Density-matrix bounds for NPS as the P–N bond stretches, (8e, 7o)

The model geometry is linear, with these bond lengths in Å: P–N 1.50; P–S 1.89. From there P–N is set to r = 1.3, 1.5, 1.8, 2.2, 2.6, 3 and 3.8 Å, the pieces moving rigidly. At each point H is the Coulomb Hamiltonian of 8 electrons in the 7 natural orbitals of a ¹A₁ CASSCF/cc-pVDZ solution, with 15 inner orbitals (9 a₁, 3 b₁, 3 b₂) kept full. This finite model is defined by its integrals in double precision, and its lower bounds say nothing about the continuum.

Orbitals at 1.5 Å (C2v labels; main atomic weights):
1 (a₁): mainly s (σ); N 2s 78%, P 3p 18%
2 (a₁): σ(P–N); N 2p 62%, P 3s 14%
3 (b₁), 4 (b₂): π(P–N); N 2p 61%, P 3p 31%
5 (b₁), 6 (b₂): π*(P–N, P–S); P 3p 47%, N 2p 38%
7 (a₁): σ*(P–N); N 2p 34%, P 3s 32%

E(r) is H's lowest singlet eigenvalue, in millihartree (mEh) from −792.624 hartree. The correlation energy will mean its depth below the restricted Hartree–Fock solution of H that is reached from Φ, the closed-shell determinant of these orbitals with most weight in that state. How do the lower bounds hold up along this path, and do MP2 or coupled cluster fall below them?

Energy bounds are rounded outwards (lower ones down, upper ones up), and MP2, CCSD and CCSD(T) energies towards E. The bounds' gaps, and the percentages that follow, come from the printed numbers.

⟨H⟩ is linear in the one- and two-electron density matrices (the moments), so its minimum under conditions that every state obeys is a lower bound, here certified in interval arithmetic. The minimizing moments are called the optimum. With annihilators a, occupations n = a†a and their total N, ⟨B†B⟩ ≥ 0 for any linear combination B of monomials aa (D), a†a† (Q) or a†a (G). For aaa (T1) or a†aa (T2), the three-electron terms cancel in ⟨B†B + BB†⟩ ≥ 0. The moments are spin-invariant, and obey the sum rules ⟨X(N − 8)⟩ = ⟨XS_z⟩ = 0 for X = 1 or a†a.

Full CI gives the trial state Ψ (¹A₁), which is numerically exact, so the gaps below are the lower bounds' own slack.
r | natural occupations | weight of Φ | correlation energy | E ≤
1.3 Å | 2.00 1.97 1.95 1.95 0.05 0.05 0.03 | 0.94 | 109 | −57.455
1.5 Å | 1.99 1.95 1.93 1.93 0.07 0.07 0.05 | 0.91 | 138 | −138.235
1.8 Å | 1.99 1.92 1.87 1.87 0.13 0.13 0.09 | 0.84 | 181 | −90.73
2.2 Å | 1.99 1.83 1.71 1.71 0.29 0.29 0.18 | 0.68 | 195 | 6.30
2.6 Å | 1.99 1.62 1.43 1.43 0.56 0.56 0.42 | 0.43 | 193 | 61.39
3 Å | 2.00 1.30 1.14 1.14 0.85 0.85 0.73 | 0.17 | 216 | 78.889
3.8 Å | 2.00 1.07 1.02 1.02 0.98 0.98 0.93 | 0.08 | 249 | 83.434

Lower bounds, with each gap as a share of the correlation energy:
r | DQ | DQG | DQG+T1 | DQG+T1+T2
1.3 Å | −598 (496%) | −62.49 (4.6%) | −60.93 (3.2%) | −58.036 (0.53%)
1.5 Å | −846 (513%) | −146.15 (5.7%) | −143.87 (4.1%) | −139.373 (0.82%)
1.8 Å | −1066 (539%) | −104.98 (7.9%) | −101.24 (5.8%) | −93.30 (1.4%)
2.2 Å | −1298 (669%) | −14.5 (11%) | −8.39 (7.5%) | 1.97 (2.2%)
2.6 Å | −1500 (809%) | 40.8 (11%) | 50.63 (5.6%) | 57.60 (2.0%)
3 Å | −1655 (803%) | 69.35 (4.4%) | 75.90 (1.4%) | 78.003 (0.41%)
3.8 Å | −1855 (778%) | 82.629 (0.32%) | 83.394 (0.016%) | 83.425 (0.0036%)
mean seconds | 0.03 | 0.06 | 0.1 | 0.6

Next is the DQG optimum, uncertified. An eigenvalue is the least value of a condition's mean square over B with coefficients of norm 1 (– if above −10⁻⁵). At 2.6 Å another singlet is so close that the optimum may resemble a mixture of states.
r | DQG gap | largest difference from Ψ's occupations | T1 eigenvalue | T2 eigenvalue | gap closed by T1
1.3 Å | 5.035 | 0.0049 | −0.0030 | −0.0044 | 31%
1.5 Å | 7.915 | 0.0095 | −0.0048 | −0.0071 | 29%
1.8 Å | 14.25 | 0.021 | −0.0091 | −0.017 | 26%
2.2 Å | 20.8 | 0.0079 | −0.019 | −0.036 | 29%
2.6 Å | 20.59 | 0.096 | −0.084 | −0.090 | 48%
3 Å | 9.539 | 0.19 | −0.099 | −0.16 | 69%
3.8 Å | 0.805 | 0.055 | −0.11 | −0.20 | 95%

At 1.5 Å, Ψ has the leading weights |2222000⟩ 0.909, |2211110⟩ 0.019, |2202200⟩ 0.015 (digits are occupations of that point's natural orbitals, in order). The DQG optimum violates T1, for example on orbitals 1 [mainly s (σ)], 2 [σ(P–N)], 3, 4 [π(P–N)], 5, 6 [π*(P–N, P–S)] and 7 [σ*(P–N)]. Take B₁ = a₄↑a₃↑a₁↓, B₂ = a₇↓a₆↑a₃↑, B₃ = a₆↑a₅↑a₂↓ and B₄ = a₆↑a₅↑a₁↓, with {B₁†, B₃} = 0 (braces are anticommutators).
rounded mean of | Ψ | DQG
{B₁†, B₁} = n₁↓n₃↑n₄↑ + (1−n₁↓)(1−n₃↑)(1−n₄↑) = 1 − n₁↓ − n₃↑ − n₄↑ + n₁↓n₃↑ + n₁↓n₄↑ + n₃↑n₄↑ | 0.9317 | 0.9237
{B₂†, B₂} = n₃↑n₆↑n₇↓ + (1−n₃↑)(1−n₆↑)(1−n₇↓) | 0.0296 | 0.0358
{B₃†, B₃} = n₂↓n₅↑n₆↑ + (1−n₂↓)(1−n₅↑)(1−n₆↑) | 0.0134 | 0.0103
{B₄†, B₄} = n₁↓n₅↑n₆↑ + (1−n₁↓)(1−n₅↑)(1−n₆↑) | 0.0053 | 0.0033
{B₁†, B₂} = −[n₃↑ + (1−n₃↑)]a†₁↓a†₄↑a₇↓a₆↑ = −a†₁↓a†₄↑a₇↓a₆↑ | 0.0063 | 0.0024
{B₁†, B₄} = [n₁↓ + (1−n₁↓)]a†₃↑a†₄↑a₆↑a₅↑ = a†₃↑a†₄↑a₆↑a₅↑ | −0.0502 | −0.0492
{B₂†, B₃} = −[n₆↑ + (1−n₆↑)]a†₃↑a†₇↓a₅↑a₂↓ = −a†₃↑a†₇↓a₅↑a₂↓ | −0.0142 | −0.0157
{B₂†, B₄} = −[n₆↑ + (1−n₆↑)]a†₃↑a†₇↓a₅↑a₁↓ = −a†₃↑a†₇↓a₅↑a₁↓ | −0.0004 | 0.0011
{B₃†, B₄} = [n₅↑n₆↑ − (1−n₅↑)(1−n₆↑)]a†₂↓a₁↓ = −(1 − n₅↑ − n₆↑)a†₂↓a₁↓ | 0.0010 | 0.0027
For B = B₁ − 4B₂ − 8B₃ + 12B₄, the last column gives ⟨B†B + BB†⟩ = 0.9237 + 16×0.0358 + 64×0.0103 + 144×0.0033 − 8×0.0024 − 24×0.0492 − 64×0.0157 − 96×0.0011 − 192×0.0027 = −0.1979, against 0.7085 in Ψ. Alone, this 4×4 block gives E ≥ −146.09, closing 0.8% of the gap.

That optimum also violates T2, for example on orbitals 2 [σ(P–N)], 3, 4 [π(P–N)] and 5 [π*(P–N, P–S)]. Take B₁ = a†₂↓a₃↑a₂↑, B₂ = a†₄↓a₄↑a₃↑ and B₃ = a†₅↓a₅↑a₃↑.
rounded mean of | Ψ | DQG
{B₁†, B₁} = n₂↑(1−n₂↓)n₃↑ + (1−n₂↑)n₂↓(1−n₃↑) = n₂↓ − n₂↑n₂↓ + n₂↑n₃↑ − n₂↓n₃↑ | 0.0108 | 0.0118
{B₂†, B₂} = n₃↑n₄↑(1−n₄↓) + (1−n₃↑)(1−n₄↑)n₄↓ | 0.0118 | 0.0109
{B₃†, B₃} = n₃↑n₅↑(1−n₅↓) + (1−n₃↑)(1−n₅↑)n₅↓ | 0.0038 | 0.0051
{B₁†, B₂} = −[n₃↑ + (1−n₃↑)]a†₂↑a†₄↓a₄↑a₂↓ = −a†₂↑a†₄↓a₄↑a₂↓ | 0.0040 | 0.0061
{B₁†, B₃} = −[n₃↑ + (1−n₃↑)]a†₂↑a†₅↓a₅↑a₂↓ = −a†₂↑a†₅↓a₅↑a₂↓ | −0.0023 | −0.0038
{B₂†, B₃} = [n₃↑ + (1−n₃↑)]a†₄↑a†₅↓a₅↑a₄↓ = a†₄↑a†₅↓a₅↑a₄↓ | 0.0030 | 0.0051
For B = B₁ − B₂ + 2B₃, the last column gives ⟨B†B + BB†⟩ = 0.0118 + 0.0109 + 4×0.0051 − 2×0.0061 − 4×0.0038 − 4×0.0051 = −0.0047, against 0.0086 in Ψ. Alone, this 3×3 block gains next to nothing.

At 2.2 Å, where the DQG gap is largest in mEh, Ψ has the leading weights |2222000⟩ 0.685, |2220020⟩ 0.055, |2202200⟩ 0.055. The DQG optimum violates T1, for example on orbitals 2 [σ(P–N)], 3 [π(P–N)] and 5 [π*(P–N, P–S)]. Take B₁ = a₅↑a₂↓a₂↑ and B₂ = a₅↑a₃↓a₃↑.
rounded mean of | Ψ | DQG
{B₁†, B₁} = n₂↑n₂↓n₅↑ + (1−n₂↑)(1−n₂↓)(1−n₅↑) = 1 − n₂↑ − n₂↓ − n₅↑ + n₂↑n₂↓ + n₂↑n₅↑ + n₂↓n₅↑ | 0.110 | 0.109
{B₂†, B₂} = n₃↑n₃↓n₅↑ + (1−n₃↑)(1−n₃↓)(1−n₅↑) | 0.005 | −0.001
{B₁†, B₂} = [n₅↑ + (1−n₅↑)]a†₂↑a†₂↓a₃↓a₃↑ = a†₂↑a†₂↓a₃↓a₃↑ | 0.017 | 0.031
The last column's −0.001 for B₂ is already impossible, and the cross term makes it worse. For B = B₁ − 3B₂, ⟨B†B + BB†⟩ = 0.109 − 9×0.001 − 6×0.031 = −0.086, against 0.053 in Ψ. Alone, this 2×2 block gives E ≥ −14.3, closing 1.0% of the gap.

That optimum also violates T2, for example on orbitals 2 [σ(P–N)] and 3, 4 [π(P–N)]. Take B₁ = a†₃↓a₄↑a₂↑ and B₂ = a†₂↓a₄↑a₃↑.
rounded mean of | Ψ | DQG
{B₁†, B₁} = n₂↑(1−n₃↓)n₄↑ + (1−n₂↑)n₃↓(1−n₄↑) = n₃↓ − n₂↑n₃↓ + n₂↑n₄↑ − n₃↓n₄↑ | 0.068 | 0.079
{B₂†, B₂} = (1−n₂↓)n₃↑n₄↑ + n₂↓(1−n₃↑)(1−n₄↑) | 0.028 | 0.002
{B₁†, B₂} = −[n₄↑ + (1−n₄↑)]a†₂↑a†₂↓a₃↓a₃↑ = −a†₂↑a†₂↓a₃↓a₃↑ | −0.017 | −0.031
In the last column the cross term's size exceeds the Cauchy–Schwarz limit √(0.079×0.002) = 0.013. For B = B₁ + 2B₂, ⟨B†B + BB†⟩ = 0.079 + 4×0.002 − 4×0.031 = −0.037, against 0.112 in Ψ. Alone, this 2×2 block gains next to nothing.

At 3.8 Å, Ψ has the leading weights |2211110⟩ 0.092, |2112101⟩ 0.085, |2121011⟩ 0.085. The DQG optimum violates T1, for example on orbitals 2 [σ(P–N)], 3, 4 [π(P–N)] and 5, 6 [π*(P–N, P–S)]. Take B₁ = a₆↑a₅↑a₂↑ and B₂ = a₄↑a₃↑a₂↑.
rounded mean of | Ψ | DQG
{B₁†, B₁} = n₂↑n₅↑n₆↑ + (1−n₂↑)(1−n₅↑)(1−n₆↑) = 1 − n₂↑ − n₅↑ − n₆↑ + n₂↑n₅↑ + n₂↑n₆↑ + n₅↑n₆↑ | 0.164 | 0.313
{B₂†, B₂} = n₂↑n₃↑n₄↑ + (1−n₂↑)(1−n₃↑)(1−n₄↑) | 0.171 | 0.023
{B₁†, B₂} = [n₂↑ + (1−n₂↑)]a†₅↑a†₆↑a₄↑a₃↑ = a†₅↑a†₆↑a₄↑a₃↑ | 0.111 | 0.196
In the last column the cross term's size exceeds the Cauchy–Schwarz limit √(0.313×0.023) = 0.085. For B = B₁ − 2B₂, ⟨B†B + BB†⟩ = 0.313 + 4×0.023 − 4×0.196 = −0.379, against 0.404 in Ψ. Alone, this 2×2 block, the better of two tried, gives E ≥ 82.645, closing 2.0% of the gap.

MP2, CCSD (iterated from the CISD amplitudes) and CCSD(T) are floating-point values for the same H, on the restricted Hartree–Fock solution that Φ relaxes to. A value below a lower bound is marked with the first rung that shows it. Unmarked values lie above E.
r | HOMO–LUMO gap (hartree) | MP2 | CCSD | CCSD(T)
1.3 Å | 0.85 | −55.3 | −56.07 | −56.38
1.5 Å | 0.68 | −143.8 < DQG+T1+T2 | −135.3 | −135.9
1.8 Å | 0.50 | −105.9 < DQG | −83.4 | −85.9
2.2 Å | 0.32 | 71.4 | 25.1 | 9.2
2.6 Å | 0.24 | 154.9 | 87.1 | 84.5
3 Å | 0.19 | 184.9 | 98.6 | 98.0
3.8 Å | 0.14 | 173.7 | 97.0 | 96.9
MP2 is below this H's exact energy at 1.5 Å and 1.8 Å, at 1.8 Å by at least −93.30 − (−105.9) = 12.6 mEh (7.0% of the correlation energy).

One point's lower bound and another's upper bound enclose E(3.8 Å) − E(1.5 Å), which the trial energies put at 221.669.
conditions | at least | at most | width over that
DQG | 82.629 − (−138.235) = 220.864 | 83.434 − (−146.15) = 229.584 | 3.9%
DQG+T1 | 83.394 − (−138.235) = 221.629 | 83.434 − (−143.87) = 227.304 | 2.6%
DQG+T1+T2 | 83.425 − (−138.235) = 221.66 | 83.434 − (−139.373) = 222.807 | 0.52%
DQG proves that 1.5 Å is the lowest of these points in this orbital space, whereas DQ cannot rule out 1.3 Å, 1.8 Å, 2.2 Å, 2.6 Å, 3 Å or 3.8 Å.